The anatomy of a DQG certificate for H₃PCl⁺, (14e, 11o)

The model geometry is C3v, with these bond lengths in Å: P–Cl 1.96; each P–H 1.40. Angle: H1–P–H2 108°. H is the Coulomb Hamiltonian of 14 electrons in the 11 natural orbitals of a ¹A′ CASSCF/cc-pVDZ solution, with 10 inner orbitals (8 a′, 2 a″) kept full. This finite model is defined by its integrals in double precision, and its lower bounds say nothing about the continuum.

Orbitals (Cs labels; main atomic weights):
1 (a′): Cl 3s
2 (a′), 3 (a″): Cl 3p
4 (a′): σ(P–H); P 3s 54%, H 1s 32%
5 (a′): σ(P–H1); P 3p 46%, H1 1s 33%
6 (a″): σ(P–H2, P–H3); H2/H3 1s 49%, P 3p 46%
7 (a′): σ(P–Cl); Cl 3p 61%, P 3p 26%
8 (a′): σ*(P–Cl, P–H); P 3s 29%, Cl 3p 25%, H 1s 24%
9 (a′): σ*(P–H1); P 3p 46%, H1 1s 30%
10 (a″): σ*(P–H2, P–H3); P 3p 46%, H2/H3 1s 46%
11 (a′): σ*(P–Cl, P–H); H 1s 33%, P 3p 32%, non-valence 19%

The determinant Φ with occupations |22222220000⟩ lies at −801.7145 hartree. E is H's lowest singlet eigenvalue, in millihartree (mEh) from there, and −E will be called the correlation energy. Which spin and symmetry blocks of the D, Q and G conditions carry the lower bound, and which squares hold its slack?

Energy bounds are rounded outwards (lower ones down, upper ones up). The gaps and percentages that follow come from the printed numbers, except the channels' shares in Φ and Ψ, which are rounded to add up to 100%.

⟨H⟩ is linear in the one- and two-electron density matrices (the moments), so its minimum under conditions that every state obeys is a lower bound, here certified in interval arithmetic. The minimizing moments are called the optimum. With annihilators a, occupations n = a†a and their total N, ⟨B†B⟩ ≥ 0 for any linear combination B of monomials aa (D), a†a† (Q) or a†a (G). The moments are spin-invariant, and obey the sum rules ⟨X(N − 14)⟩ = ⟨XS_z⟩ = 0 for X = 1 or a†a. So the 14 electrons form 28 singlet and 63 triplet pairs, and the 8 holes 10 and 18. The singlet operators are P(p,q) = (a_p↑a_q↓ + a_q↑a_p↓)/√2, P(p,p) = a_p↑a_p↓ and C(p,q) = (a†_p↑a_q↑ + a†_p↓a_q↓)/√2, and the triplets are represented by R(p,q) = a_p↑a_q↑ and M(p,q) = a†_p↑a_q↓. Each condition thus splits into a singlet and a triplet channel, which are matrices with a row for each operator.

Full CI (16,542 ¹A′ functions) gives a state Ψ with the leading weights |22222220000⟩ 0.954, |22222202000⟩ 0.0042, |22220220200⟩ 0.0035, |22222020020⟩ 0.0035, |22222201001⟩ 0.0026, |22211221100⟩ 0.0024 and occupations 1.999, 1.995, 1.995, 1.987, 1.977, 1.977, 1.975, 0.032, 0.022, 0.022, 0.018. Ψ proves E ≤ −68.96 and is numerically exact, so a lower bound's gap to that is its own slack. DQG gives E ≥ −83.86 in 3.6 s, a gap of 14.90 mEh, or 22% of the correlation energy.

The multipliers found write H − L = Σ w B†B, with L the bound and w ≥ 0 in mEh, up to the sum rules and the spin average. So in Φ the squares add up to −L = 83.86 mEh. These are the largest, with the leading terms of each normalized B (all such details are uncertified).
block | terms of B that annihilate Φ | its other terms | w | ⟨B†B⟩ in Φ | product
G singlet A′ | 0.53 C(7,8) + 0.34 C(7,11) − 0.29 C(2,9) + … | 0.21 C(5,5) + 0.21 C(6,6) + 0.18 C(4,4) − 0.16 C(1,1) − 0.16 C(2,2) + … | 1050 | 0.015 | 15.8
G singlet A′ | 0.47 C(5,9) − 0.47 C(6,10) + 0.41 C(4,8) + … | 0.13 C(5,5) + 0.13 C(6,6) − 0.10 C(7,7) − 0.10 C(1,1) + 0.07 C(9,5) + … | 620 | 0.016 | 9.92
G triplet A′ | 0.49 M(5,9) − 0.49 M(6,10) − 0.41 M(4,11) + … | −0.07 M(9,5) + 0.07 M(10,6) + 0.05 M(11,4) + 0.04 M(11,7) − 0.03 M(8,4) | 562 | 0.014 | 7.87
Q singlet A′ | 0.74 P†(4,4) + 0.29 P†(5,5) + 0.29 P†(6,6) + … | 0.06 P†(11,11) + 0.06 P†(9,9) + 0.06 P†(10,10) + 0.03 P†(8,8) + … | 404 | 0.011 | 4.44
That is 45% of the sum.

In Ψ they add up to the gap, and the bound would be exact if every B annihilated Ψ. These are the largest there.
block | terms of B that annihilate Φ | its other terms | w | ⟨B†B⟩ in Ψ | product
Q singlet A′ | 0.74 P†(4,4) + 0.29 P†(5,5) + 0.29 P†(6,6) + … | 0.06 P†(11,11) + 0.06 P†(9,9) + 0.06 P†(10,10) + 0.03 P†(8,8) + … | 404 | 0.0019 | 0.768
G singlet A′ | 0.38 C(4,5) − 0.33 C(5,11) − 0.32 C(9,11) + … | −0.23 C(5,5) + 0.23 C(6,6) − 0.03 C(11,5) + … | 666 | 0.00099 | 0.659
G singlet A″ | 0.38 C(4,6) − 0.33 C(6,11) + 0.32 C(10,11) + … | −0.03 C(11,6) + 0.03 C(9,6) − 0.03 C(10,5) + 0.03 C(8,6) − 0.02 C(10,7) + … | 666 | 0.00099 | 0.659
G singlet A′ | 0.53 C(7,8) + 0.34 C(7,11) − 0.29 C(2,9) + … | 0.21 C(5,5) + 0.21 C(6,6) + 0.18 C(4,4) − 0.16 C(1,1) − 0.16 C(2,2) + … | 1050 | 0.00059 | 0.620
That is 18% of the sum.

Each channel's share of those two sums, over all its squares before rounding, and the bound without it:
channel | rows | in Φ | in Ψ | E ≥ without it | factor on the gap
D singlet | 66 | 9% | 5% | −85.65 | ×1.12
D triplet | 55 | < 1% | < 1% | −83.86 | ×1.00
Q singlet | 66 | 19% | 21% | −95.6 | ×1.79
Q triplet | 55 | 1% | 13% | −87.34 | ×1.23
G singlet | 121 | 48% | 45% | −200.4 | ×8.82
G triplet | 121 | 23% | 16% | −91.3 | ×1.50

Without the G singlet, the optimum violates G, for example on orbitals 2 [Cl 3p], 4 [σ(P–H)], 7 [σ(P–Cl)], 8 [σ*(P–Cl, P–H)], 9 [σ*(P–H1)] and 11 [σ*(P–Cl, P–H)]. Take B₁ = a†₁₁↑a₇↑, B₂ = a†₂↑a₉↑ and B₃ = a†₄↑a₈↑.
rounded mean of | Ψ | optimum
B₁†B₁ = n₇↑(1−n₁₁↑) = n₇↑ − n₇↑n₁₁↑ | 0.982 | 0.958
B₂†B₂ = (1−n₂↑)n₉↑ = n₉↑ − n₂↑n₉↑ | 0.002 | 0.026
B₃†B₃ = (1−n₄↑)n₈↑ = n₈↑ − n₄↑n₈↑ | 0.003 | 0.022
B₁†B₂ = a†₇↑a₁₁↑a†₂↑a₉↑ = a†₂↑a†₇↑a₁₁↑a₉↑ | 0.013 | 0.093
B₁†B₃ = a†₇↑a₁₁↑a†₄↑a₈↑ = a†₄↑a†₇↑a₁₁↑a₈↑ | 0.009 | 0.150
B₂†B₃ = a†₉↑a₂↑a†₄↑a₈↑ = −a†₄↑a†₉↑a₈↑a₂↑ | 0.001 | 0.000
For B = B₁ − 2B₂ − 4B₃, the last column gives ⟨B†B⟩ = 0.958 + 4×0.026 + 16×0.022 − 4×0.093 − 8×0.150 + 16×0.000 = −0.158, against 0.930 in Ψ.

Without the Q singlet, the optimum violates Q, for example on orbital 2 [Cl 3p]. For B = a†₂↑a†₂↓, B†B = (1−n₂↑)(1−n₂↓) = 1 − n₂↑ − n₂↓ + n₂↑n₂↓ has the mean 0.001 in Ψ, but −0.003 in that optimum.

Without the G triplet, the optimum violates G, for example on orbitals 7 [σ(P–Cl)] and 8, 11 [σ*(P–Cl, P–H)]. Take B₁ = a†₁₁↑a₈↓, B₂ = a†₇↑a₇↓ and B₃ = a†₈↑a₁₁↓.
rounded mean of | Ψ | optimum
B₁†B₁ = n₈↓(1−n₁₁↑) = n₈↓ − n₈↓n₁₁↑ | 0.0129 | 0.0084
B₂†B₂ = (1−n₇↑)n₇↓ = n₇↓ − n₇↑n₇↓ | 0.0043 | 0.0033
B₃†B₃ = (1−n₈↑)n₁₁↓ = n₁₁↓ − n₈↑n₁₁↓ | 0.0061 | 0.0015
B₁†B₂ = a†₈↓a₁₁↑a†₇↑a₇↓ = a†₇↑a†₈↓a₁₁↑a₇↓ | −0.0015 | −0.0028
B₁†B₃ = a†₈↓a₁₁↑a†₈↑a₁₁↓ = −a†₈↑a†₈↓a₁₁↓a₁₁↑ | −0.0034 | −0.0048
B₂†B₃ = a†₇↓a₇↑a†₈↑a₁₁↓ = a†₇↓a†₈↑a₁₁↓a₇↑ | −0.0015 | −0.0028
For B = B₁ + B₂ + B₃, the last column gives ⟨B†B⟩ = 0.0084 + 0.0033 + 0.0015 − 2×0.0028 − 2×0.0048 − 2×0.0028 = −0.0076, against 0.0105 in Ψ.

Without the Q triplet, the optimum violates Q, for example on orbitals 2, 3 [Cl 3p]. For B = a†₂↑a†₃↑, B†B = (1−n₂↑)(1−n₃↑) = 1 − n₂↑ − n₃↑ + n₂↑n₃↑ has the rounded mean 0.000 in Ψ, but −0.002 in that optimum.

Without the D singlet, the optimum violates D, for example on orbitals 7 [σ(P–Cl)] and 8 [σ*(P–Cl, P–H)]. Take B₁ = a₇↓a₇↑ and B₂ = a₈↓a₈↑.
rounded mean of | Ψ | optimum
B₁†B₁ = n₇↑n₇↓ | 0.9833 | 0.9821
B₂†B₂ = n₈↑n₈↓ | 0.0070 | 0.0056
B₁†B₂ = a†₇↑a†₇↓a₈↓a₈↑ | −0.0648 | −0.0828
In the last column the cross term's size exceeds the Cauchy–Schwarz limit √(0.9821×0.0056) = 0.0742. For B = B₁ + 10B₂, ⟨B†B⟩ = 0.9821 + 100×0.0056 − 20×0.0828 = −0.1139, against 0.3873 in Ψ.

Dropping a single symmetry block of G gives these lower bounds, and factors on the gap.
symmetry | rows | singlet | triplet
A′ | 73 | −198.5 (×8.69) | −90.6 (×1.45)
A″ | 48 | −87.58 (×1.25) | −85.21 (×1.09)